A moment hierarchy for spins 5/2 on a polyhedron of 4 triangles, 8 quadrilaterals and 4 pentagons

All 18 sites have spin s = 5/2. H = Σ J Sᵢ·Sⱼ over 32 bonds:
J = 1 on the path 1–2–…–18, 1–4, 1–13, 2–7, 2–14, 3–6, 4–12, 5–11, 6–10, 8–15, 8–16, 9–16, 9–17, 11–18, 13–18, 15–17
It has 1.0×10¹⁴ states and 8 site symmetries. Enclose its ground-state energy E₀.

Bounds are rounded outwards (lower ones down, upper ones up). Gaps and percentages come from the printed bounds.

Luttinger–Tisza. As a matrix, J + diag(μ) ⪰ 0 for μ = 3 on {1,3,5,12}, 3.88 on {2,6,11,13}, 4.01 on {4}, 2.61 on {7,10,14,18}, 2.39 on {8,9,15,17} and 1.77 on {16}. Then H + ½Σ μSᵢ² is a sum of squares, and E₀ ≥ −½Σ μ s(s+1) = −½(4×3×8.75 + 4×3.88×8.75 + 4.01×8.75 + 4×2.61×8.75 + 4×2.39×8.75 + 1.77×8.75) ≥ −233.19. With s² instead, unentangled states have ⟨H⟩ ≥ −166.57.

Or split H into solvable pieces and their symmetry images, and add up the minima. S(A) sums the spins on the sites A:
  0.25 S₂·S(1,3,7,14) ≥ −0.25×(5/2)×(10 + 1) = −6.875; likewise S₆·S(3,5,7,10), S₁₁·S(5,10,12,18) and S₁₃·S(1,12,14,18)
  0.25 S₄·S(1,3,5,12) ≥ −0.25×(5/2)×(10 + 1) = −6.875
  0.75 S₁·S(2,4,13) ≥ −0.75×(5/2)×(15/2 + 1) = −15.9375; likewise S₃·S(2,4,6), S₅·S(4,6,11) and S₁₂·S(4,11,13)
  0.75 S₇·S(2,6,8) ≥ −0.75×(5/2)×(15/2 + 1) = −15.9375; likewise S₁₀·S(6,9,11), S₁₄·S(2,13,15) and S₁₈·S(11,13,17)
  0.25 S₈·S(7,9,15) ≥ −0.25×(5/2)×(15/2 + 1) = −5.3125; likewise S₉·S(8,10,17), S₁₅·S(8,14,17) and S₁₇·S(9,15,18)
  0.25 S(8,9,16)² ≥ 0.25×(1/2)×(3/2) = 0.1875; likewise S(8,15,16)², S(9,16,17)² and S(15,16,17)²
Pairs in several pieces get their full J: 0.75 + 0.25 = 1 on 1–2, 1–4, 2–7, 7–8; 0.5 + 2×0.25 = 1 on 8–9; 2×0.5 = 1 on 8–16 (and pairs equivalent by symmetry). Subtract the squares' s(s+1) terms, 3×8.75 = 26.25. So E₀ ≥ −4×6.875 − 6.875 − 4×15.9375 − 4×15.9375 − 4×5.3125 + 4×0.1875 − 26.25 = −208.625. Luttinger–Tisza's optimum would make 0.75 S₁·S(2,4,13) ≈ −19.7, below its minimum.

Matrix-product states of spin 5 keeping 10, 30, 100 and 300 multiplets (68 s) certify E₀ ≤ −178.61, −181.97, −182.71 and −182.77. From below, minimize ⟨H⟩ over moments that obey ⟨O†O⟩ ≥ 0 for O in a growing span of operators, and two commutator conditions that any ground state meets. Quadratics are Sᵢ·Sⱼ, Sᵢ×Sⱼ and the symmetric traceless tensors SᵢᵃSⱼᵇ (also with i = j). Gaps are relative to the best trial energy, −182.77:
  the identity and the 18 spins, which is Luttinger–Tisza with the best μ (32 moments, <0.1 s): E₀ ≥ −232.85, gap 27%
  + quadratics on the 32 bonds (326 moments, 0.2 s): E₀ ≥ −186.54, gap 2.1%
  + quadratics on 84 pairs within distance 2 (1211 moments, 2 s): E₀ ≥ −184.55, gap 0.97%
  + quadratics on all 153 pairs (1716 moments, 5 s): E₀ ≥ −183.69, gap 0.50%
  + ⟨[H, Sᵢ·Sⱼ×Sₖ]⟩ = 0 (1716 moments, 5 s): E₀ ≥ −183.64, gap 0.48%
  + ⟨[O†, [H, O]]⟩ ≥ 0 (1716 moments, 15 s): E₀ ≥ −183.53, gap 0.42%
So −10.197 ≤ E₀/18 ≤ −10.153. Entanglement gains at least −166.57 + 182.77 = 16.2, and the enclosure's width, 0.76, is 4.7% of that.

The quadratics gain 49.16 in reaching −183.69. That bound falls to −188.37 (10% of the gain lost) without Sᵢ·Sⱼ, falls to −218.45 (71% of the gain lost) without Sᵢ×Sⱼ and barely changes without the tensors.

Uncertified mean ⟨Sᵢ·Sⱼ⟩ in the last relaxation (trial state in brackets), for 49 of the 153 pairs:
  distance 1: −6.78 (−6.77) on 8 pairs like 1–2, −6.76 (−6.76) on 4 pairs like 1–4, −6.33 (−6.33) on 8 pairs like 2–7, −5.35 (−5.11) on 4 pairs like 7–8, −4.29 (−4.47) on 4 pairs like 8–9, −3.26 (−3.15) on 4 pairs like 8–16
  distance 2: 6.10 (6.11) on 4 pairs like 1–3
  distance 3: −5.84 (−5.86) on 8 pairs like 1–6
  distance 4: −2.48 (−2.44) on 4 pairs like 1–9
  distance 5: −5.40 (−5.42) on 4–16
The pieces' gap of 14% arises as the trial state's unrounded correlations give 0.25 S₂·S(1,3,7,14) ≈ −6.55 against −6.875, 0.25 S₄·S(1,3,5,12) ≈ −6.76 against −6.875, 0.75 S₁·S(2,4,13) ≈ −15.22 against −15.9375, 0.75 S₇·S(2,6,8) ≈ −13.3 against −15.9375, 0.25 S₈·S(7,9,15) ≈ −3.5 against −5.3125 and 0.25 S(8,9,16)² ≈ 1.18 against 0.1875.

With ⟨H⟩ at most the trial energy, quadratics and commutators certify that in any ground state ⟨Sᵢ·Sⱼ⟩, averaged over the 4 pairs like 8–16, is in [−4.01, −2.46], out of [−8.75, 6.25]. Likewise 16.6 ≤ S(S+1) ≤ 42.4, so the total spin is between 4 and 6.